A particle in a floor plan of eight rectangles

· · A ·
· B C D
E F G ·
H · · ·

The columns are 1, 1, 1 and 3 wide, and the rows, from the top, 2, 1, 1 and 2 high. Bound the lowest eigenvalue λ of the continuum −∇² in the lettered region, with ψ = 0 on its walls. Then bound the probabilities of some well-occupied rectangles.

Bounds, including those on probabilities, are rounded outwards (lower ones down, upper ones up). Gaps and the probabilities' ranges come from the printed bounds.

Enlarging the region lowers λ, so the enclosing 6×6 box gives λ ≥ π²(1/36 + 1/36) ≥ 0.5483. Rounding it into a disc of the same area 12 also lowers it (Faber–Krahn), so λ ≥ 2.4048²π/12 ≥ 1.514. Along a wall-to-wall chord of length ℓ, the kinetic energy is at least π²/ℓ² per unit probability. Summed over the axis-parallel chords through a point, 1/ℓ² is 1/25 + 1/16 = 41/400 in C; 1/16 + 1/9 = 25/144 in G; 1/9 + 1/9 = 2/9 in E; 1/25 + 1/4 = 29/100 in B; 1/9 + 1/4 = 13/36 in F; 1/25 + 1 = 26/25 in D; and no less in A and H. So λ ≥ 41π²/400 ≥ 1.011.

The inscribed 2×2 rectangle BCFG gives λ ≤ π²/2 ≤ 4.935. A better trial state mixes the normalized ground states of four rectangles, each extended by zero: u₁ on BCFG (2×2, level 4.935), u₂ on BCD (5×1, level 10.27), u₃ on ACG (1×4, level 10.49) and u₄ on EFG (3×1, level 10.97). Where they overlap, (∫uᵢuⱼ, ∫∇uᵢ·∇uⱼ) is (0.273, 0.784) for u₁u₂; (0.360, 1.12) for u₁u₃; (0.486, 1.74) for u₁u₄; (0.264, 0.268) for u₂u₃; (0.0859, 0.148) for u₃u₄. These are rounded to the safe side, and ψ = 20u₁ + 2u₂ + 3u₃ + 2u₄ has ∫ψ² ≥ 525.1188 and ∫|∇ψ|² ≤ 2494.682, so λ ≤ 4.751.

Hersch's method gives each shared edge its own number p, and adds p∫ψ² over that edge to the energy on one side and −p∫ψ² on the other, which changes nothing in total. Each rectangle then separates into intervals with these Robin coefficients at their ends (∞ at walls), and λ is at least the lowest rectangle's level. The table gives each interval's two coefficients and its ground state, with rounded constants and coordinates measured within the rectangle, and adds up the exact levels, each rounded down.

rectangle | x ends: ground state | y ends: ground state | level ≥
A | (∞, ∞): sin(πx) | (−2.4, ∞): sinh(2.40(2−y)) | 9.86 − 5.76 = 4.10
B | (∞, −0.3): sin(1.35x) | (−0.2, ∞): sin(1.43(1−y)) | 1.82 + 2.05 = 3.87
C | (0.3, 2.4): sin(1.30(1−x) + 0.50) | (0.6, 2.4): sin(1.43(1−y) + 0.54) | 1.69 + 2.04 = 3.73
D | (−2.4, ∞): sinh(2.40(3−x)) | (∞, ∞): sin(πy) | −5.76 + 9.86 = 4.10
E | (∞, −1.5): sinh(1.29x) | (2.4, ∞): sin(2.36(1−y)) | −1.66 + 5.58 = 3.92
F | (1.5, −0.1): sin(0.914x + 0.55) | (∞, 0.2): sin(1.69y) | 0.83 + 2.85 = 3.68
G | (0.1, ∞): sin(1.63(1−x)) | (∞, −0.6): sin(1.05y) | 2.66 + 1.10 = 3.76
H | (∞, ∞): sin(πx) | (∞, −2.4): sinh(2.40y) | 9.86 − 5.76 = 4.10

Hence λ ≥ 3.68, set by F. Subdividing tightens this. Each row below uses the optimal p on its grid for the lower bound, and Rayleigh–Ritz with piecewise biquadratic functions for the upper one. Graded parts grow as 1:3:5:… from both ends.

parts per side | numbers p | functions | lower | upper | gap/upper | time
1 | 8 | 17 | 3.78 | 4.32 | 13% | 8 ms
2 equal | 48 | 97 | 3.93 | 4.23 | 7.1% | 10 ms
4 equal | 224 | 449 | 4.04 | 4.20 | 3.8% | 30 ms
8 equal | 960 | 1921 | 4.114 | 4.182 | 1.6% | 0.1 s
8 graded | 960 | 1921 | 4.144 | 4.175 | 0.74% | 0.1 s
16 graded | 3968 | 7937 | 4.1646 | 4.1734 | 0.21% | 0.5 s

The certificate's 3.68 closes 81% of the gap between Faber–Krahn's 1.514 and the upper bound 4.1734.

Add a potential ±v where the ground state has probability P. As a trial state it gives λ(±v) ≤ λ ± vP, so with λ ≤ 4.1734, Hersch's lower bounds on λ(+v) and λ(−v) confine P.

place | v | λ(+v) ≥ | λ(−v) ≥ | proved range of P | best trial state
C | 0.5 | 4.3244 | 3.9788 | 30.2% to 39.0% | 34.4%
F | 1 | 4.3539 | 3.9227 | 18.0% to 25.1% | 21.5%
B | 1 | 4.3525 | 3.9382 | 17.9% to 23.6% | 20.7%
G | 1 | 4.3405 | 3.9509 | 16.7% to 22.3% | 19.5%